Choosing N-representability conditions beyond P, Q and G: 8 electrons in 7 orbitals of cysteine with its C2–C3 bond stretched to 1.75 Å

Cysteine (C₃H₇NO₂S, SMILES SCC(N)C(=O)O, with its heavy atoms numbered from the left), with its C2–C3 bond stretched from 1.53 to 1.75 Å. Bond lengths in Å: C3–N 1.44; C2–H9 1.09. We keep 8 electrons in 7 localized RHF/6-31G orbitals, and freeze the other 56. Filled in the mean field: 1 = σ(C3–N), 2 = σ(C2–C3), 3 = σ(C2–H9), 4 = sp(N). Empty: 5 = σ*(C2–C3), 6 = σ*(C2–H9), 7 = σ*(C3–N).

H = Σ h_pq E_pq + ½ Σ (pq|rs)(E_pq E_rs − δ_qr E_ps), where E_pq = a_p†a_q + b_p†b_q, and a and b annihilate up and down electrons. Our bounds are for this finite model, defined by these rounded integrals, with h_pq = h_qp, (pq|rs) = (qp|rs) = (rs|pq) and all others zero. Repulsion integrals under 12 were replaced by their mean field. All energies are in millihartree.
h11 = −3731, h22 = −3249, h33 = −2881, h44 = −3020, h55 = −2656, h66 = −1988, h77 = −2750, h12 = −118, h13 = 22, h14 = −134, h15 = 74, h16 = −15, h17 = 85, h23 = −127, h24 = −25, h25 = 81, h26 = −52, h27 = −97, h34 = 5, h35 = −88, h36 = −249, h37 = 6, h45 = 20, h47 = 91, h56 = −9, h57 = 61, h67 = 29
(11|11) = 736, (11|22) = 376, (11|33) = 200, (11|44) = 518, (11|55) = 388, (11|66) = 201, (11|77) = 673, (22|22) = 604, (22|33) = 382, (22|44) = 259, (22|55) = 568, (22|66) = 378, (22|77) = 396, (33|33) = 693, (33|44) = 164, (33|55) = 398, (33|66) = 638, (33|77) = 210, (44|44) = 709, (44|55) = 262, (44|66) = 167, (44|77) = 508, (55|55) = 578, (55|66) = 396, (55|77) = 412, (66|66) = 637, (66|77) = 209, (77|77) = 669
(12|12) = 13, (14|14) = 37, (15|15) = 15, (17|17) = 171, (23|23) = 16, (25|25) = 154, (26|26) = 16, (27|27) = 18, (35|35) = 21, (36|36) = 158, (47|47) = 30, (56|56) = 20, (57|57) = 23
(11|12) = 14, (11|14) = 12, (11|16) = 15, (11|17) = −39, (11|25) = −102, (11|27) = 28, (11|35) = 14, (11|36) = 27, (11|37) = −12, (11|47) = −31, (11|57) = −14, (22|12) = 18, (22|15) = −24, (22|17) = 80, (22|23) = 21, (22|35) = 29, (22|36) = 82, (22|45) = −13, (22|47) = −15, (33|15) = −13, (33|17) = 27, (33|23) = 13, (33|25) = 103, (33|26) = 26, (33|37) = 19, (33|45) = −12, (44|14) = 39, (44|17) = −136, (44|25) = −40, (44|27) = 21, (44|36) = 21, (44|45) = 31, (44|47) = −12, (44|57) = −15, (55|12) = 13, (55|15) = −19, (55|17) = 87, (55|23) = 15, (55|35) = 23, (55|36) = 93, (55|45) = −14, (55|47) = −17, (66|15) = −14, (66|17) = 25, (66|25) = 105, (66|26) = 20, (66|36) = −17, (66|37) = 17, (66|45) = −12, (77|16) = 13, (77|17) = −20, (77|25) = −113, (77|27) = 20, (77|35) = 16, (77|36) = 27, (77|37) = −12, (77|47) = −25
(12|15) = −13, (12|27) = 13, (12|57) = −15, (14|17) = −14, (14|47) = −26, (15|27) = −13, (15|57) = 16, (17|25) = −42, (17|45) = −15, (23|26) = 13, (23|35) = 17, (23|56) = 14, (25|36) = 41, (26|35) = 13, (26|56) = 16, (27|57) = −18, (35|56) = 17

How cheaply can we bound the energy E of the lowest singlet to within 0.5? The variational 2-RDM (two-electron reduced density matrix) lower bound, or bootstrap, is a semidefinite program. Its unknowns are the one- and two-body moments (expectation values), and it minimizes ⟨H⟩ under conditions that the true state meets. The moments that it finds, the minimizer, need not be those of any state. They can be taken real, and averaged over spin rotations. We start with the sum rules ⟨N⟩ = 8, ⟨E_pq N⟩ = 8⟨E_pq⟩ and ⟨S²⟩ = 0, and with ⟨O†O⟩ ≥ 0 for every O that removes two electrons (the P condition), adds two (Q) or moves one (G). At each step we try further conditions, going on to larger ones, up to a limit, if none gains much. We shortlist them by their results, and from that list keep the cheapest that meets the target, or else the cheapest that gains at least nine tenths as much as the best.

For orbital 1, say, α1 = a1†a1, β1 = b1†b1, α1′ = 1 − α1, n1 = E11, m1 = 2 − n1, S1 is its spin, and z1, s1 and d1 project on zero, single and double occupation. A configuration lists the number of electrons in each orbital. The upper bound comes from a truncated configuration-interaction (CI) trial state, here multireference CISD (up to two electrons moved from 2222000 or 2022200), at −15609.61. Its main configurations, with their weights rounded down, are 2222000 96.7%, 2022200 1.3%, 2202020 0.77%, 0222002 0.69%, 2112110 0.14%, 1122101 0.12%. We build several such states with the help of full CI, which is affordable here, and pick one with a small error. Full CI also guides the search, by showing how much is left to gain. Numbers are computed in floating point unless they are called proved. Proved bounds are rounded outwards. Unproved energies and gains can be off by 1 in their last digit, as we round them so that they add up. Working uses the printed numbers, an expectation value given without working uses the unrounded moments, and a 0 may be a small number rounded.

Step 1. P, Q and G give −15612.83, which leaves a gap of 3.22. We show a few of the moments, rounded, in units of 10⁻⁴. We mostly pick ones that differ a lot from the trial state's, or that a test below depends on.
moment | meaning | trial state | minimizer
d7 | σ*(C3–N) doubly occupied | 75 | 87
z3 | σ(C2–H9) empty | 79 | 91
m3n7 | holes in σ(C2–H9) times electrons in σ*(C3–N) | 0 | 187
n6n7 | electrons in σ*(C2–H9) times electrons in σ*(C3–N) | 0 | 191
S3·S6 | spin correlation of σ(C2–H9) and σ*(C2–H9) | −6 | −5
E63² | a pair from σ(C2–H9) to σ*(C2–H9) | −1753 | −1856
E21E75 | electrons from σ(C3–N) to σ(C2–C3) and from σ*(C2–C3) to σ*(C3–N) | 129 | 179
Against the trial state, the minimizer changes the terms of H that move no electrons by +4.3. Among the others, it saves most on moving a pair from σ(C2–H9) to σ*(C2–H9) (−1.6), then a pair from σ(C3–N) to σ*(C3–N) (−1.5), then a pair from σ(C2–C3) to σ*(C2–C3) (−1.4).
With K = n5 + n6 + n7 electrons excited, ⟨K(K − 1)⟩/⟨K⟩ would be 1 for double excitations alone. It is 1.03 in the trial state and 1.90 in the minimizer, whose excitations come in larger bunches.

Erdahl's T2 condition is ⟨O†O + OO†⟩ ≥ 0 for any sum O of products of a creator followed by two annihilators. The three-body terms cancel. The negative eigenvalues of the whole T2 matrix, over spin orbitals, add up to −3139 in those units, with most weight on products of the orbitals 7†17 (4%), 6†36 (4%), 3†36 (3%) and 5†25 (3%).

To find the numbered tests, we scan thousands of simple inequalities at the minimizer, and pick a few that it breaks, favouring short ones with a large estimated gain. For contrast, we sometimes add one that it meets.

(1) This tests the amplitude for moving two electrons from σ(C3–N) and σ*(C2–C3) to σ(C2–C3) and σ*(C3–N) with the T2 operators u = b7†a1a7, v = b7†a2a5 and w = b5†a2a7, writing (u,v) for ⟨u†v + vu†⟩.
(u,u) = ⟨α1α7β7′ + α1′α7′β7⟩ = ⟨½ n7 − d7 + ⅔ S1·S7⟩ = ½(183) − 87 + ⅔(−7) ≈ −0.2, which is already impossible
(v,v) = ⟨α2α5β7′ + α2′α5′β7⟩ = ⟨½ n5 − ¼ m2n5 + ¼ m2n7 − ¼ n5n7 + ⅓ S2·S5 + ⅓ S2·S7 + ⅓ S5·S7⟩ = ½(334) − ¼(637) + ¼(76) − ¼(76) + ⅓(−9) + ⅓(6) + ⅓(−3) = 5.75
(w,w) = ⟨α2β5′α7 + α2′β5α7′⟩ = ⟨½ n7 + ¼ m2n5 − ¼ m2n7 − ¼ n5n7 + ⅓ S2·S5 + ⅓ S2·S7 + ⅓ S5·S7⟩ = ½(183) + ¼(637) − ¼(76) − ¼(76) + ⅓(−9) + ⅓(6) + ⅓(−3) ≈ 211
(u,v) = ⟨a1†a7†a5a2⟩ = ⟨⅙ E12E75 − ⅙ E72E15⟩ = ⅙(13) − ⅙(10) = 0.5
(u,w) = ⟨−a2†b7†b5a1⟩ = ⟨−⅓ E21E75 − ⅙ E71E25⟩ = −⅓(179) − ⅙(−125) ≈ −39
(v,w) = ⟨−a7†b7†b5a5⟩ = ⟨−½ E75²⟩ = −½(49) = −24.5
For O = 9u + 3v + 2w, (O,O) = 81(−0.2) + 9(5.75) + 4(211) + 54(0.5) + 36(−39) + 12(−24.5) ≈ −791, which is impossible. The trial state gives 214.

(2) The spin of σ(C2–H9) can't pair fully with σ(C2–C3) and σ*(C2–H9) at once. They have spin j ≤ 1, and its product with a spin ½ is at least −(j + 1)/2. So S3·(S2 + S6) ≥ −s3.
⟨s3 + S2·S3 + S3·S6⟩ = 8 + (−7) + (−5) = −4, which is impossible. The trial state gives 1. Mixing in 4/5 ≈ 80% of the trial state would repair it, so alone it can close at most that much of the gap.

Braces limit O to some orbitals. Three sets in braces give the orbitals for each of O's three factors. Doublet or quartet limits O to that spin. We can ask that a few orbitals have a positive reduced density matrix, with only the electron numbers and spins that the other orbitals can complete. Its higher moments are new unknowns, shared with any other condition on those orbitals.
A condition's cost is its number of Lagrange multipliers: one for an equation or inequality, and r(r + 1)/2 for each spin block with r rows, which makes 3724 for P, Q and G. Its least eigenvalue is that of its matrix at the current minimizer, in the moments' units, with a row for each distinct product of operators. Its gain is the rise in the bound when we add it and solve again. A density matrix has a row for each allowed state. Higher moments are chosen to make the least eigenvalue as large as possible, even where kept conditions share them.
To search for good orbitals for a type of condition, we estimate the gains of many choices, solve with up to three of the most promising, and list the best. Other candidates may just take the orbitals of a numbered test. In all we solve with 15 conditions, and list 8.
condition | cost | least eigenvalue | gain
(2) alone | 1 | – | 0.03
(1) with any coefficients | 6 | −9.1 | 0.50
T2 on {2,6} | 39 | −3.7 | 0.01
quartet T2 on {2,3,6} | 45 | −4.4 | 0.08
(2) for every choice of orbitals | 105 | – | 0.05
density matrix of {2,3,6} | 105 | −0.59 | 0.53
T2 on {5,7}†{1,2}{5,7} | 172 | −15 | 0.58
quartet T2 on {1,2,3,5}†{2,5,6,7}{3,5,6,7} | 820 | −15 | 1.24
We keep quartet T2 on {1,2,3,5}†{2,5,6,7}{3,5,6,7}, and the gap falls to 1.98.

Step 2.
moment | meaning | trial state | minimizer
d6 | σ*(C2–H9) doubly occupied | 79 | 87
z1 | σ(C3–N) empty | 71 | 78
m1m3 | holes in σ(C3–N) times holes in σ(C2–H9) | 0 | 177
m3n7 | holes in σ(C2–H9) times electrons in σ*(C3–N) | 0 | 177
E71² | a pair from σ(C3–N) to σ*(C3–N) | −1662 | −1719
⟨K(K − 1)⟩/⟨K⟩ is 1.75, against 1.03 in the trial state.

T1 is like T2, but for products of three annihilators. The negative eigenvalues of T1 add up to −382, led by 157 (10%), 236 (8%), 125 (5%) and 256 (5%). Those of T2 add up to −2334, led by 7†17 (4%), 6†36 (4%), 1†17 (3%) and 2†17 (3%).

(3) An orbital that is empty or doubly occupied acts as a spin ½ (Anderson's pseudospin), which adding a pair flips. W = ¼[(n6 − 1)(n7 − 1) − (E67² + E76²)] is a product of the pseudospins of σ*(C2–H9) and σ*(C3–N). It is ¼ or −¾ if neither is singly occupied, and otherwise 0. So W ≤ ¼(1 − s7).
⟨¼(1 − s7) − W⟩ = ⟨¼ n6 + ½ d7 − ¼ n6n7 + ½ E76²⟩ = ¼(182) + ½(83) − ¼(176) + ½(−8) = 39, so it holds. The trial state gives 81.

(4) W = 3 S5·S6 + 2 S3·S6 vanishes unless σ*(C2–H9) has an unpaired electron. If only orbital 5 has one too, W ≥ −9/4, and if only 3 has, W ≥ −3/2. If both have, W is 5/4 in the quartet and −5/4 ± ½√7 in the doublets. So, rounding down, W ≥ −(21/8) s6.
⟨(21/8) s6 + 3 S5·S6 + 2 S3·S6⟩ = −11, which is impossible. The trial state gives 1.2.

(5) This tests the amplitude for moving two electrons from σ(C3–N) and σ*(C2–C3) to σ(C2–C3) and σ*(C3–N) with the T2 operators u = b1†a1a7, v = b1†a2a5 and w = b2†a1a5.
(u,u) = ⟨α1β1′α7 + α1′β1α7′⟩ = ⟨½ m1 − z1 + ⅔ S1·S7⟩ = ½(170) − 78 + ⅔(−8) ≈ 1.7
(v,v) = ⟨β1′α2α5 + β1α2′α5′⟩ = ⟨½ m2 − ¼ m1m2 + ¼ m1n5 − ¼ m2n5 + ⅓ S1·S2 + ⅓ S1·S5 + ⅓ S2·S5⟩ = ½(321) − ¼(51) + ¼(66) − ¼(619) + ⅓(−8) + ⅓(4) + ⅓(−8) = 5.5
(w,w) = ⟨α1β2′α5 + α1′β2α5′⟩ = ⟨½ m1 − ¼ m1m2 − ¼ m1n5 + ¼ m2n5 + ⅓ S1·S2 + ⅓ S1·S5 + ⅓ S2·S5⟩ = ½(170) − ¼(51) − ¼(66) + ¼(619) + ⅓(−8) + ⅓(4) + ⅓(−8) = 206.5
(u,v) = ⟨a1†a7†a5a2⟩ = ⟨⅙ E12E75 − ⅙ E72E15⟩ = ⅙(11) − ⅙(5) = 1
(u,w) = ⟨−a7†b2†b1a5⟩ = ⟨−⅓ E21E75 − ⅙ E71E25⟩ = −⅓(159) − ⅙(−122) ≈ −33
(v,w) = ⟨−a2†b2†b1a1⟩ = ⟨−½ E21²⟩ = −½(68) = −34
For O = 5u + 3v + w, (O,O) = 25(1.7) + 9(5.5) + 206.5 + 30(1) + 10(−33) + 6(−34) = −205.5, which is impossible. The trial state gives 73.

We solve with 14 conditions, and list 8.
condition | cost | least eigenvalue | gain
(5) with any coefficients | 6 | −6.4 | 0.25
quartet T2 on {1,2,7} | 45 | −6.2 | 0.09
density matrix of {3,5,6} | 105 | −0.22 | 0.06
T2 on {5,7}†{1,2}{5,7} | 172 | −7.9 | 0.20
(4) for every choice of orbitals | 210 | – | 0.02
T2 on {1,2,7}†{7}{1,2,5} | 216 | −12 | 0.20
T2 on {1,2,7} | 423 | −6.2 | 0.09
T1 on {5,7}{1,2,4,5}{1,2,4,7} | 573 | −12 | 0.45
We keep T1 on {5,7}{1,2,4,5}{1,2,4,7}, and the gap falls to 1.53.

Step 3. The unit is now 10⁻⁵.
moment | meaning | trial state | minimizer
m2n6 | holes in σ(C2–C3) times electrons in σ*(C2–H9) | 222 | 445
m3n6 | holes in σ(C2–H9) times electrons in σ*(C2–H9) | 3289 | 3502
m3n7 | holes in σ(C2–H9) times electrons in σ*(C3–N) | 2 | 1744
n6n7 | electrons in σ*(C2–H9) times electrons in σ*(C3–N) | 1 | 1762
E63² | a pair from σ(C2–H9) to σ*(C2–H9) | −17531 | −17976
⟨K(K − 1)⟩/⟨K⟩ is 1.70, against 1.03 in the trial state.

The negative eigenvalues of T1 add up to −2985, led by 236 (10%), 235 (6%), 256 (6%) and 356 (6%). Those of T2 add up to −18684, led by 6†36 (5%), 7†17 (4%), 1†17 (3%) and 3†36 (3%).

(6) An odd number of electrons in σ(C2–C3), σ(C2–H9) and σ*(C2–H9) leaves a net spin. With Y = m2 + m3 − n6 − 1 and T = S2 + S3 − S6, Y + 2Tz is odd, so its square is at least 1, and averaging over rotations gives 3Y² + 4T² ≥ 3.
⟨Y²⟩ = ⟨1 − m2 − m3 + 3 n6 + 2 z2 + 2 z3 + 2 d6 + 2 m2m3 − 2 m2n6 − 2 m3n6⟩ = 100000 − 3206 − 1872 + 3(1832) + 2(1427) + 2(831) + 2(879) + 2(395) − 2(445) − 2(3502) = 99588
⟨T²⟩ = ⟨¾ s2 + ¾ s3 + ¾ s6 + 2 S2·S3 − 2 S2·S6 − 2 S3·S6⟩ = ¾(353) + ¾(211) + ¾(74) + 2(−130) − 2(50) − 2(−56) = 230.5
⟨3Y² + 4T² − 3⟩ = 3(99588) + 4(230.5) − 300000 = −314, which is impossible. The trial state gives 411.

(7) X = m1 + m4 − n7, or 4 less the electrons in σ(C3–N), sp(N) and σ*(C3–N), takes integer values, so X² ≥ X.
⟨X⟩ = ⟨m1 + m4 − n7⟩ = 1669 + 198 − 1807 = 60
⟨X²⟩ = ⟨m1 + m4 + n7 + 2 z1 + 2 z4 + 2 d7 + 2 m1m4 − 2 m1n7 − 2 m4n7⟩ = 1669 + 198 + 1807 + 2(747) + 2(52) + 2(800) + 2(61) − 2(3160) − 2(297) = 80
⟨½X(X − 1)⟩ = ½(80) − ½(60) = 10, so it holds. The trial state gives 23.6.

T2′ extends T2 by letting each of its two squares add its own single annihilators, on any of the same orbitals, to O.
We solve with 24 conditions, and list 10.
condition | cost | least eigenvalue | gain
(5) with any coefficients | 6 | −21 | 0.04
density matrix of {3,5,6} | 105 | −2.7 | 0.15
(6) for every choice of orbitals | 105 | – | 0.01
T2 on {3,4,5,6,7}†{6}{2,3,5} | 585 | −100 | 0.12
quartet T2 on {1,2,3,5,6,7}†{2,5,6}{3,5,6} | 666 | −79 | 0.19
T1 on {5,6}{1,2,3}{3,5,6,7} | 686 | −87 | 0.22
T1 on {2,3,4,5,6} | 875 | −63 | 0.21
T1 on {5,6}{3,5,6,7}{1,2,3,4,5,6} | 1568 | −90 | 0.26
quartet T2 on {2,4,5,6}†{1,3,5,6,7}{2,3,5,6,7} | 1830 | −85 | 0.17
T2′ on {1,2,3,5,6,7}†{2,3}{2,3,6} | 2001 | −76 | 0.21
The last addition has raised the gain of the density matrix of {3,5,6} from 0.06 to 0.15. We keep T1 on {5,6}{3,5,6,7}{1,2,3,4,5,6}, and the gap falls to 1.27.

Step 4. The unit is now 10⁻⁴.
moment | meaning | trial state | minimizer
z1 | σ(C3–N) empty | 71 | 74
m3n7 | holes in σ(C2–H9) times electrons in σ*(C3–N) | 0 | 205
n6n7 | electrons in σ*(C2–H9) times electrons in σ*(C3–N) | 0 | 206
S1·S2 | spin correlation of σ(C3–N) and σ(C2–C3) | −8 | −12
E63² | a pair from σ(C2–H9) to σ*(C2–H9) | −1753 | −1797
Against the trial state, the minimizer changes the terms of H that move no electrons by +2.71. Among the others, it saves most on moving a pair from σ(C2–H9) to σ*(C2–H9) (−0.70), then two electrons from σ(C3–N) and σ(C2–C3) to σ*(C2–C3) and σ*(C3–N) (−0.61), then a pair from σ(C3–N) to σ*(C3–N) (−0.57).
⟨K(K − 1)⟩/⟨K⟩ is 1.74, against 1.03 in the trial state.

The negative eigenvalues of T1 add up to −202, led by 337 (15%), 166 (15%), 377 (11%) and 116 (8%). Those of T2 add up to −1754, led by 3†16 (7%), 6†37 (7%), 7†17 (5%) and 6†36 (5%).

(8) The spin of σ(C3–N) can't pair fully with σ(C2–C3) and σ*(C3–N) at once. They have spin j ≤ 1. So S1·(S2 + S7) ≥ −s1.
⟨s1 + S1·S2 + S1·S7⟩ = 17 + (−12) + (−8) = −3, which is impossible. The trial state gives 1.9. So alone it can close at most 3/4.9 ≈ 61% of the gap.

We solve with 10 conditions, and list 5.
condition | cost | least eigenvalue | gain
(8) alone | 1 | – | 0.03
T2 on {1,7}†{1,2,5}{2,5,7} | 484 | −2.0 | 0.07
T1 on {5,6}{1,2,3}{3,5,6,7} | 686 | 0 | 0.00
density matrix of {1,2,5,7} | 902 | −0.10 | 0.27
quartet T2 on {1,2,4,5,7} | 1275 | −3.3 | 0.20
The last addition has cut the gain of T1 on {5,6}{1,2,3}{3,5,6,7} from 0.22 to 0.00. We keep the density matrix of {1,2,5,7}, and the gap falls to 1.00.

Step 5.
moment | meaning | trial state | minimizer
m3n7 | holes in σ(C2–H9) times electrons in σ*(C3–N) | 0 | 214
n6n7 | electrons in σ*(C2–H9) times electrons in σ*(C3–N) | 0 | 219
E63² | a pair from σ(C2–H9) to σ*(C2–H9) | −1753 | −1797
E71² | a pair from σ(C3–N) to σ*(C3–N) | −1662 | −1699
E61n7 | an electron from σ(C3–N) to σ*(C2–H9), times electrons in σ*(C3–N) | 0 | −10
⟨K(K − 1)⟩/⟨K⟩ is 1.76, against 1.03 in the trial state.

The negative eigenvalues of T1 add up to −256, led by 166 (17%), 337 (16%), 377 (13%) and 116 (11%). Those of T2 add up to −1932, led by 3†16 (9%), 6†37 (9%), 7†16 (7%) and 1†37 (6%).

(9) This tests the amplitude for moving an electron from σ(C3–N) to σ*(C2–H9) with the T2 operators u = b1†a1a7, v = b6†a1a7 and w = b2†a1a5.
(u,u) = ⟨α1β1′α7 + α1′β1α7′⟩ = ⟨½ m1 − z1 + ⅔ S1·S7⟩ = ½(168) − 74 + ⅔(−8) ≈ 4.7
(v,v) = ⟨α1β6′α7 + α1′β6α7′⟩ = ⟨½ n7 + ¼ m1n6 − ¼ m1n7 − ¼ n6n7 + ⅓ S1·S6 + ⅓ S1·S7 + ⅓ S6·S7⟩ = ½(177) + ¼(211) − ¼(314) − ¼(219) + ⅓(−2) + ⅓(−8) + ⅓(0) ≈ 4.7
(w,w) = ⟨α1β2′α5 + α1′β2α5′⟩ = ⟨½ m1 − ¼ m1m2 − ¼ m1n5 + ¼ m2n5 + ⅓ S1·S2 + ⅓ S1·S5 + ⅓ S2·S5⟩ = ½(168) − ¼(26) − ¼(32) + ¼(595) + ⅓(−10) + ⅓(4) + ⅓(−12) ≈ 212
(u,v) = ⟨b6†b1α1′ − b6†b1α7⟩ = ⟨½ E61m1 − ⅓ E61n7 − ⅙ E71E67⟩ = ½(5) − ⅓(−10) − ⅙(1) ≈ 5.7
(u,w) = ⟨−a7†b2†b1a5⟩ = ⟨−⅓ E21E75 − ⅙ E71E25⟩ = −⅓(142) − ⅙(−124) ≈ −26.7
(v,w) = ⟨−a5†b6†b2a7⟩ = ⟨−⅙ E52E67 − ⅓ E62E57⟩ = −⅙(4) − ⅓(−5) = 1
For O = 7u − 5v + w, (O,O) = 49(4.7) + 25(4.7) + 212 − 70(5.7) + 14(−26.7) − 10(1) = −223, which is impossible. The trial state gives 204. So alone it can close at most 223/427 ≈ 52% of the gap.

We solve with 21 conditions, and list 12. From a long list like this one we also drop some at random, but never the best of all.
condition | cost | least eigenvalue | gain
(9) alone | 1 | – | 0.00
(9) with any coefficients | 6 | −2.9 | 0.00
T1 on {1,3,6}{2,5,6}{2,3,5,6} | 616 | −2.1 | 0.03
density matrix of {2,3,5,6} | 902 | −0.08 | 0.12
quartet T2 on {1,2,4,5,7} | 1275 | −0.87 | 0.01
T2 on {1,3,6}†{1,3,6,7}{1,3,6,7} | 1347 | −54 | 0.02
T1 on {1,2,3,5,6,7} | 2695 | −24 | 0.15
T2′ on {2,3,5,6} | 2928 | −3.9 | 0.08
T1 on {5,6,7}{1,2,3,4,5,7}{1,2,3,4,6,7} | 4774 | −23 | 0.12
all of T1 | 6958 | −24 | 0.26
T2′ on {1,2,3,5,6}†{3,5,6,7}{2,3,5,6,7} | 10053 | −23 | 0.34
T2′ on {1,2,4,5,7} | 10455 | −4.4 | 0.16
We keep T2′ on {1,2,3,5,6}†{3,5,6,7}{2,3,5,6,7}, and the gap falls to 0.66.

Step 6.
moment | meaning | trial state | minimizer
m1n6 | holes in σ(C3–N) times electrons in σ*(C2–H9) | 0 | 122
m3n7 | holes in σ(C2–H9) times electrons in σ*(C3–N) | 0 | 128
n6n7 | electrons in σ*(C2–H9) times electrons in σ*(C3–N) | 0 | 134
E63² | a pair from σ(C2–H9) to σ*(C2–H9) | −1753 | −1790
E71² | a pair from σ(C3–N) to σ*(C3–N) | −1662 | −1697
⟨K(K − 1)⟩/⟨K⟩ is 1.44, against 1.03 in the trial state.

The negative eigenvalues of T1 add up to −41, led by 257 (13%), 346 (8%), 256 (7%) and 356 (7%). Those of T2 add up to −461, led by 6†36 (8%), 7†17 (8%), 1†17 (5%) and 3†36 (5%).

We solve with 9 conditions, and list 6.
condition | cost | least eigenvalue | gain
density matrix of {1,4,5,7} | 902 | −0.03 | 0.05
T2 on {3,5,6,7} | 2380 | −16 | 0.00
T1 on {5,6,7}{1,2,4,6}{1,2,3,4,5} | 3546 | −1.8 | 0.01
all of T1 | 6958 | −2.8 | 0.07
T2 on {1,2,3,4,5,6,7}†{1,4,5,7}{1,2,3,4,7} | 28504 | −26 | 0.14
T2′ on {1,2,4,5,6,7} | 30201 | −36 | 0.18
We keep T2′ on {1,2,4,5,6,7}, and the gap falls to 0.48.

These six additions cost 44117, and meet the target. Leaving out each addition in turn would lose 0.00, 0.00, 0.00, 0.00, 0.19 and 0.18. So T1 on {5,6}{3,5,6,7}{1,2,3,4,5,6}, the costliest that the target can spare, could now be dropped, which would save 1568 and leave a gap of 0.48. For comparison, P, Q and G would leave 0.87 with all of T1 at a cost of 6958, or 0.38 with all of T2′ at a cost of 74781.

For the conditions that we kept, the Lagrange multipliers write H as a constant plus terms with nonnegative expectation values (a sum-of-squares certificate, too long to print). Rounding them and the trial state, checking in exact arithmetic and rounding the result outwards proves −15610.09 ≤ E ≤ −15609.60.
Evaluating the certificate in the trial state shows where the remaining gap is, rounded so as to add up: 0.03 in P, 0.01 in Q, 0.11 in G, 0.14 in T2′ on {1,2,3,5,6}†{3,5,6,7}{2,3,5,6,7} and 0.19 in T2′ on {1,2,4,5,6,7}. The other conditions have under 0.01 each. Full CI gives −15609.96, so 0.35 of the gap is the trial state's own error.